Landau levels with both Rashba and Dresselhaus coupling

An electron in the continuum plane has H = ½π² + 0.4(σ_xπ_y − σ_yπ_x) + 0.1(σ_xπ_x − σ_yπ_y) − 0.125σ_z, with π = p + 0.25(−y, x) for a field B = 0.5, Pauli matrices σ and ħ = m = e = 1. With n the Landau index, the parity (−1)ⁿσ_z is conserved. Enclose E, the lowest Landau level of parity +1.

Bounds, including intermediate ones, are rounded outwards (lower ones down, upper ones up). Relative gaps and percentages come from the printed numbers.

The state (n, σ_z) has energy ½(n + ½) − 0.125σ_z. The Rashba term joins (n, ↑) to (n + 1, ↓), with the squared element 2·0.5·0.4²(n + 1) = 0.16(n + 1). The Dresselhaus term joins (n, ↓) to (n + 1, ↑), with 0.01(n + 1). The sector is a chain with energies aᵢ and bonds bᵢ from i to i + 1:
i | n, spin | aᵢ | bᵢ²
0 | 0, ↑ | 0.125 | 0.16
1 | 1, ↓ | 0.875 | 0.02
2 | 2, ↑ | 1.125 | 0.48
3 | 3, ↓ | 1.875 | 0.04
4 | 4, ↑ | 2.125 | 0.8
5 | 5, ↓ | 2.875 | 0.06
6 | 6, ↑ | 3.125 | 1.12
7 | 7, ↓ | 3.875 | 0.08

Completing the square on the lowering operator leaves 0.25 − 0.125 − 0.32 = −0.195 for ↑ and 0.25 + 0.125 − 0.02 = 0.355 for ↓, so H ≥ −0.195.

Cutting the chain gives upper bounds. For lower bounds, Cauchy–Schwarz trades each bond b of the tail for shifts −w and −b²/w of its two sites. If the tail then stays above ε, there are at most as many levels below ε as negative pivots dᵢ = aᵢ − ε − bᵢ²/dᵢ₊₁.

Keep 3 sites, with w alternating between 0.32 and 0.022 from b₂ on. Site 3 becomes 1.875 − 0.022 − 0.48/0.32 ≥ 0.3530, and site 4 becomes 2.125 − 0.32 − 0.04/0.022 ≥ −0.0132. Every two sites these rise by 0 and 0.091. At ε = −0.0521:
  d₂ = 1.1771 − 0.32 ≈ 0.8571
  d₁ = 0.9271 − 0.02/0.8571 ≈ 0.903765
  d₀ = 0.1771 − 0.16/0.903765 ≈ 0.000063
With no negative pivots, E ≥ −0.0521. The plain cut at ε = −0.0510 has
  d₂ = 1.176
  d₁ = 0.926 − 0.02/1.176 ≈ 0.908993
  d₀ = 0.176 − 0.16/0.908993 ≈ −0.000019
With one negative pivot, E ≤ −0.0510.

Keep 6 sites, with w alternating between 0.022 and 0.32 from b₅ on. Site 6 becomes 3.125 − 0.32 − 0.06/0.022 ≥ 0.077727272, and site 7 becomes 3.875 − 0.022 − 1.12/0.32 ≥ 0.353000000. Every two sites these rise by 0.091 and 0. At ε = −0.051767554:
  d₅ = 2.926767554 − 0.022 ≈ 2.90477
  d₄ = 2.176767554 − 0.8/2.90477 ≈ 1.901358
  d₃ = 1.926767554 − 0.04/1.901358 ≈ 1.90572996
  d₂ = 1.176767554 − 0.48/1.90572996 ≈ 0.92489556
  d₁ = 0.926767554 − 0.02/0.92489556 ≈ 0.905143491
  d₀ = 0.176767554 − 0.16/0.905143491 ≈ 0.0000000010
With no negative pivots, E ≥ −0.051767554. The plain cut at ε = −0.051767541 has
  d₅ = 2.926767541
  d₄ = 2.176767541 − 0.8/2.92676754 ≈ 1.90342844
  d₃ = 1.926767541 − 0.04/1.90342844 ≈ 1.9057528293
  d₂ = 1.176767541 − 0.48/1.9057528293 ≈ 0.9248985721
  d₁ = 0.926767541 − 0.02/0.9248985721 ≈ 0.90514354827
  d₀ = 0.176767541 − 0.16/0.90514354827 ≈ −0.00000000080
With one negative pivot, E ≤ −0.051767541.

In exact arithmetic, with gaps relative to the cyclotron energy 0.5:
sites | first w | lower | upper | relative gap | seconds
1 | 0.32 | −0.20 | 0.13 | 0.66 | 0.03
2 | 0.024 | −0.0522 | −0.0482 | 0.0080 | 0.03
3 | 0.32 | −0.0521 | −0.0510 | 0.0022 | 0.03
4 | 0.022 | −0.051769 | −0.051757 | 2.4e-5 | 0.03
5 | 0.32 | −0.0517679 | −0.0517662 | 3.4e-6 | 0.04
6 | 0.022 | −0.051767554 | −0.051767541 | 2.6e-8 | 0.04

The eigenstate's weights on sites 0 to 5 are about 0.83301, 0.16268, 0.00380, 5.0e-4, 5.6e-6 and 5.3e-7 (uncertified). They give ⟨σ_z⟩ ≈ 0.674. Second-order perturbation theory from site 0 gives 0.125 − 0.16/0.75 ≈ −0.0883, which is below the best lower bound by 7.3% of 0.5.

The first three levels of each parity:
parity | level | lower | upper
+1 | 1 | −0.05177 | −0.05176
+1 | 2 | 0.67268 | 0.67269
+1 | 3 | 1.07615 | 1.07616
−1 | 1 | 0.25170 | 0.25171
−1 | 2 | 0.43573 | 0.43574
−1 | 3 | 1.08250 | 1.08251
The ground level has parity +1, and the first gap lies between 0.30346 and 0.30348, against 0.25 without spin–orbit coupling.